A one-dimensional cluster ABCD with contact forces

The real line holds one particle A of mass 1, one particle B of mass 1, one particle C of mass 1 and one particle D of mass 1. H = Σpᵢ²/2mᵢ + Σgᵢⱼδ(xᵢ − xⱼ) over six pairs (ħ = 1), where g(AB) = −2, g(AC) = 0, g(AD) = 1, g(BC) = 0, g(BD) = −4 and g(CD) = −4. Is ABCD stable, and where is the bottom E of its spectrum?

Decimal bounds, including those on the margin of stability, are rounded outwards (lower ones down, upper ones up). Percentages come from the printed bounds.

A pair of reduced mass μ has the cusp exp(−κ|x|), with κ = −μg: κ(AB) = 2 × 1/2 = 1, κ(AC) = 0 × 1/2 = 0, κ(AD) = −1 × 1/2 = −1/2, κ(BC) = 0 × 1/2 = 0, κ(BD) = 4 × 1/2 = 2 and κ(CD) = 4 × 1/2 = 2. So AB is bound at −½ × 1 × 2 = −1, BD is bound at −½ × 2 × 4 = −4 and CD is bound at −½ × 2 × 4 = −4.

Hall–Post: the internal kinetic energy is the sum of the pairs' relative ones with weights (mᵢ + mⱼ)/4, and each weight divides that pair's energy. Dropping the AD repulsion leaves E ≥ −1/(1/2) − 4/(1/2) − 4/(1/2) = −18.

Barta: E is at least the least Hψ/ψ of any positive ψ. The product ψ of the six cusps cancels every δ, and decays in each gap at the rate a = Σκ of the pairs spanning it. With vᵢ = −∂ᵢ ln ψ/mᵢ, the twelve orderings up to reflection have
ordering | a | v | Hψ/ψ = −Σ½mv² | probability
ABCD | 1/2, 3/2, 7/2 | −1/2, −1, −2, 7/2 | −35/4 | 6/35
ABDC | 1/2, 3/2, 2 | −1/2, −1, −1/2, 2 | −11/4 | 3/10
ACBD | 1/2, 5/2, 7/2 | −1/2, −2, −1, 7/2 | −35/4 | 18/175
ACDB | 1/2, 5/2, 3 | −1/2, −2, −1/2, 3 | −27/4 | 3/25
ADBC | 1/2, 5, 2 | −1/2, −9/2, 3, 2 | −67/4 | 9/100
ADCB | 1/2, 5, 3 | −1/2, −9/2, 2, 3 | −67/4 | 3/50
BACD | 3, 3/2, 7/2 | −3, 3/2, −2, 7/2 | −55/4 | 1/35
BADC | 3, 3/2, 2 | −3, 3/2, −1/2, 2 | −31/4 | 1/20
BCAD | 3, 5, 7/2 | −3, −2, 3/2, 7/2 | −55/4 | 3/350
BDAC | 3, 5/2, 2 | −3, 1/2, 1/2, 2 | −27/4 | 3/100
CABD | 2, 5/2, 7/2 | −2, −1/2, −1, 7/2 | −35/4 | 9/350
CBAD | 2, 5, 7/2 | −2, −3, 3/2, 7/2 | −55/4 | 9/700
The least value, in ADBC and ADCB, proves E ≥ −67/4 = −16.7500. The probabilities go as 1/Πa, and averaging gives E ≤ −161/20 = −8.0500.

The v need not be a gradient. Squaring ∂ᵢ + mᵢvᵢ proves E ≥ −max Σ½mv² whenever the separation speeds of two neighbours, before and after their exchange, add up to at least −2g: 4 for AB, 0 for AC, −2 for AD, 0 for BC, 8 for BD and 8 for CD. The optimum rounds to this, with v reversed and negated in mirror images.
ordering | v | Σ½mv²
ABCD | −1.24, −0.98, −1.47, 3.71 | 9.2115
ABDC | −1.62, −2.16, 0.48, 3.3 | 9.2052
ACBD | −0.55, −1.79, −1.3, 3.64 | 9.2231
ACDB | −0.69, −2.72, 0.18, 3.24 | 9.20225
ADBC | −0.39, −3.35, 2.01, 1.74 | 9.22115
ADCB | −0.32, −3.39, 1.71, 1.98 | 9.2195
BACD | −2.33, 1.41, −1.84, 2.76 | 9.2101
BADC | −3.04, 1.5, −0.94, 2.46 | 9.2134
BCAD | −2.49, −1.69, 1.56, 2.63 | 9.20335
BDAC | −3.35, 0.15, 0.59, 2.62 | 9.22875
CABD | −2, −0.76, −0.88, 3.62 | 9.2282
CBAD | −1.7, −2.5, 1.62, 2.58 | 9.2104
In ADBC, for instance, AD has −2.96 + 0.96 = −2 with DABC, DB has 5.36 + 2.64 = 8 with ABDC and BC has −0.27 + 0.27 = 0 with ADCB. Hence E ≥ −9.22875.

For an upper bound, let the rate in a gap depend freely on the two groups that it separates: a = 0.83 for A–BCD, 2.9 for B–ACD, 2.5 for C–ABD, 3.6 for D–ABC, 2.4 for AB–CD, 2.9 for AC–BD and 4.5 for AD–BC.
ordering | probability, rounded to sum to 1 | v | Σ½mv² | contacts Σga
ABCD | 0.1357 | −0.83, −1.57, −1.2, 3.6 | 8.777 | −1.66 − 14.4 = −16.06
ABDC | 0.1954 | −0.83, −1.57, −0.1, 2.5 | 4.707 | −1.66 − 9.6 − 10 = −21.26
ACBD | 0.1123 | −0.83, −2.07, −0.7, 3.6 | 9.212 | −14.4
ACDB | 0.1394 | −0.83, −2.07, 0, 2.9 | 6.692 | −11.6 − 11.6 = −23.2
ADBC | 0.1042 | −0.83, −3.67, 2, 2.5 | 12.20 | 0.83 − 18 = −17.17
ADCB | 0.0899 | −0.83, −3.67, 1.6, 2.9 | 12.56 | 0.83 − 18 = −17.17
BACD | 0.0389 | −2.9, 0.5, −1.2, 3.6 | 11.53 | −5.8 − 14.4 = −20.2
BADC | 0.0559 | −2.9, 0.5, −0.1, 2.5 | 7.460 | −5.8 + 2.4 − 10 = −13.4
BCAD | 0.0207 | −2.9, −1.6, 0.9, 3.6 | 12.37 | 3.6
BDAC | 0.0463 | −2.9, 0, 0.4, 2.5 | 7.410 | −11.6 + 2.9 = −8.7
CABD | 0.0373 | −2.5, −0.4, −0.7, 3.6 | 9.930 | −5.8 − 14.4 = −20.2
CBAD | 0.0240 | −2.5, −2, 0.9, 3.6 | 12.01 | −9 + 3.6 = −5.4
The unrounded entries give E ≤ −8.6606, and sums of 3, 8 and 24 such functions give −8.7036, −8.7921 and −8.8357 (0.67 s).

Against E ≤ −8.8357, relative gaps are 104% for Hall–Post, 90% for Barta and 4.3% for the unrounded v, whose bound is −9.2141 (20 ms). Dropping the AD repulsion lowers that to −9.821. Uncertified, the optimum's multipliers (and the trial state) give probability 0.136 (0.179) to ABDC, 0.130 (0.141) to ACDB and 0.121 (0.128) to ABCD, the trial state's three likeliest orderings, while ⟨δ⟩ is 0.92 (0.82) for AB, 0.43 (0.56) for AC, 0.41 (0.55) for AD, 1.09 (1.23) for BC, 2.10 (2.05) for BD and 2.15 (2.09) for CD.

The same bound on the fragments gives thresholds of at least −8.5744 for A + BCD, −5 for AB + CD, at least −4.6819 for C + ABD, at least −4.0001 for B + ACD, −4 for AC + BD, at least −1.0001 for D + ABC and 0 for AD + BC. So ABCD is stable, by at least 0.2613, or about 3.0% of |E|.